First stop band for sound in a laminate of six layers

Longitudinal waves cross an infinite laminate of period 1, obeying −(p u′)′ = λ w u with λ = (2πν)². Its layers have thicknesses d = 0.05, 0.05, 0.2, 0.2, 0.15 and 0.35, moduli p = 20, 20, 2, 4, 20 and 4, and densities w = 12, 1.5, 1.5, 1.5, 8 and 5. Bound the frequencies ν₁ and ν₂ at the edges of the first gap.

Bounds are rounded outwards (lower ones down, upper ones up). Percentages come from the printed numbers, and those after “at least” are rounded down.

The edges are the two lowest antiperiodic eigenvalues λⱼ = 1/xⱼ, and by Hadamard's theorem the period's transfer matrix has (2 + tr T)/4 = Π(1 − λxⱼ). A layer with r = d/p, m = wd and φ² = λrm multiplies (u, pu′) by [[cos φ, r sin φ/φ], [−λm sin φ/φ, cos φ]]. The running product T is a power series with exact rational coefficients, shown here cut short and rounded:

through layer | r | m | T₁₁ | T₁₂ | T₂₁ | T₂₂
1 | 0.0025 | 0.6 | 1 − 0.00075λ + 9.3750×10⁻⁸λ² | 0.0025 − 6.2500×10⁻⁷λ | −0.6λ + 0.00015λ² | 1 − 0.00075λ + 9.3750×10⁻⁸λ²
2 | 0.0025 | 0.075 | 1 − 0.0023438λ + 5.8740×10⁻⁷λ² | 0.005 − 2.8125×10⁻⁶λ | −0.675λ + 0.00026484λ² | 1 − 0.0010313λ + 2.1826×10⁻⁷λ²
3 | 0.1 | 0.3 | 1 − 0.084844λ + 0.00043723λ² | 0.105 − 0.00068094λ | −0.975λ + 0.012593λ² | 1 − 0.017531λ + 6.1531×10⁻⁵λ²
4 | 0.05 | 0.3 | 1 − 0.14109λ + 0.0018345λ² | 0.155 − 0.00247λ | −1.275λ + 0.046109λ² | 1 − 0.056531λ + 0.00048542λ²
5 | 0.0075 | 1.2 | 1 − 0.15516λ + 0.0028329λ² | 0.1625 − 0.0036027λ | −2.475λ + 0.22296λ² | 1 − 0.24703λ + 0.0039862λ²
6 | 0.0875 | 1.75 | 1 − 0.44828λ + 0.040725λ² | 0.25 − 0.039892λ | −4.225λ + 0.72864λ² | 1 − 0.60797λ + 0.037439λ²

The full, unrounded product has
(2 + tr T)/4 ≈ 1 − 0.2640625 λ + 0.0195409 λ² − 0.000509802 λ³ + 6.81271×10⁻⁶ λ⁴ − 5.52739×10⁻⁸ λ⁵ + …

The xⱼ are the Green's operator's eigenvalues, all positive, and Newton's identities give its traces sₙ = Σ xⱼⁿ:
s₁ = Σr Σm/4 = 0.25×4.225/4 = 0.2640625
s₂ ≈ 0.2640625 s₁ − 0.0195409 × 2 ≈ 0.0306472
s₃ ≈ 0.2640625 s₂ − 0.0195409 s₁ + 0.000509802 × 3 ≈ 0.00446216
s₄ ≈ 0.2640625 s₃ − 0.0195409 s₂ + 0.000509802 s₁ − 6.81271×10⁻⁶ × 4 ≈ 0.000686784
s₅ ≈ 0.2640625 s₄ − 0.0195409 s₃ + 0.000509802 s₂ − 6.81271×10⁻⁶ s₁ + 5.52739×10⁻⁸ × 5 ≈ 0.000108261

Since x₁ ≤ s₁, ν₁ ≥ 0.309 (Lyapunov, Krein). The ratio sₙ/sₙ₋₁ bounds x₁ from below, being a weighted mean of the xⱼ. Likewise the roots of (s₃ − xs₂)(s₅ − xs₄) = (s₄ − xs₃)² are Ritz values, and bound x₁ and x₂ from below. From these s₂ to s₅, x² − 0.22280x + 0.010030 ≈ 0, so x₁ ≥ 0.16018 and x₂ ≥ 0.0626. Each leaves less of s₅ for the other: x₁⁵ + x₂⁵ ≤ s₅, with x₂ ≤ x₁, gives x₁ ≤ 0.16074 and x₂ ≤ 0.0776. The exact traces confirm all four. Without rounding, in terms of ν = 1/(2π√x), and ending at other traces, against a true gap of about 0.21131 (uncertified, from the roots of 2 + tr T):

last trace | ν₁ | ν₂ | share of the gap proved
1 | ≥ 0.309 | ≥ 0.438 | none
2 | [0.380, 0.468] | ≥ 0.452 | none
3 | [0.392, 0.418] | ≥ 0.477 | 27.9%
4 | [0.3956, 0.4029] | [0.508, 0.912] | 49.7%
5 | [0.39697, 0.39766] | [0.571, 0.637] | 82.0%
6 | [0.397159, 0.397199] | [0.6019, 0.6118] | 96.9%
7 | [0.3971708, 0.3971731] | [0.6075, 0.6090] | 99.5%
8 | [0.3971714, 0.3971717] | [0.60836, 0.60854] | 99.9%
9 | [0.3971715, 0.3971716] | [0.608465, 0.608490] | 99.99%

Nine traces take 64 ms and forbid 0.3971716 < ν < 0.608465, a band 42% as wide as its central frequency. By their upper bounds, the two edges supply at least 60% and 25% of s₁, and 92% and 7.1% of s₃. The travel time is Σ√(rm) ≈ 0.03873 + 0.01369 + 0.1732 + 0.1225 + 0.09487 + 0.3913, so Bragg's condition gives ν ≈ 0.599, inside the gap.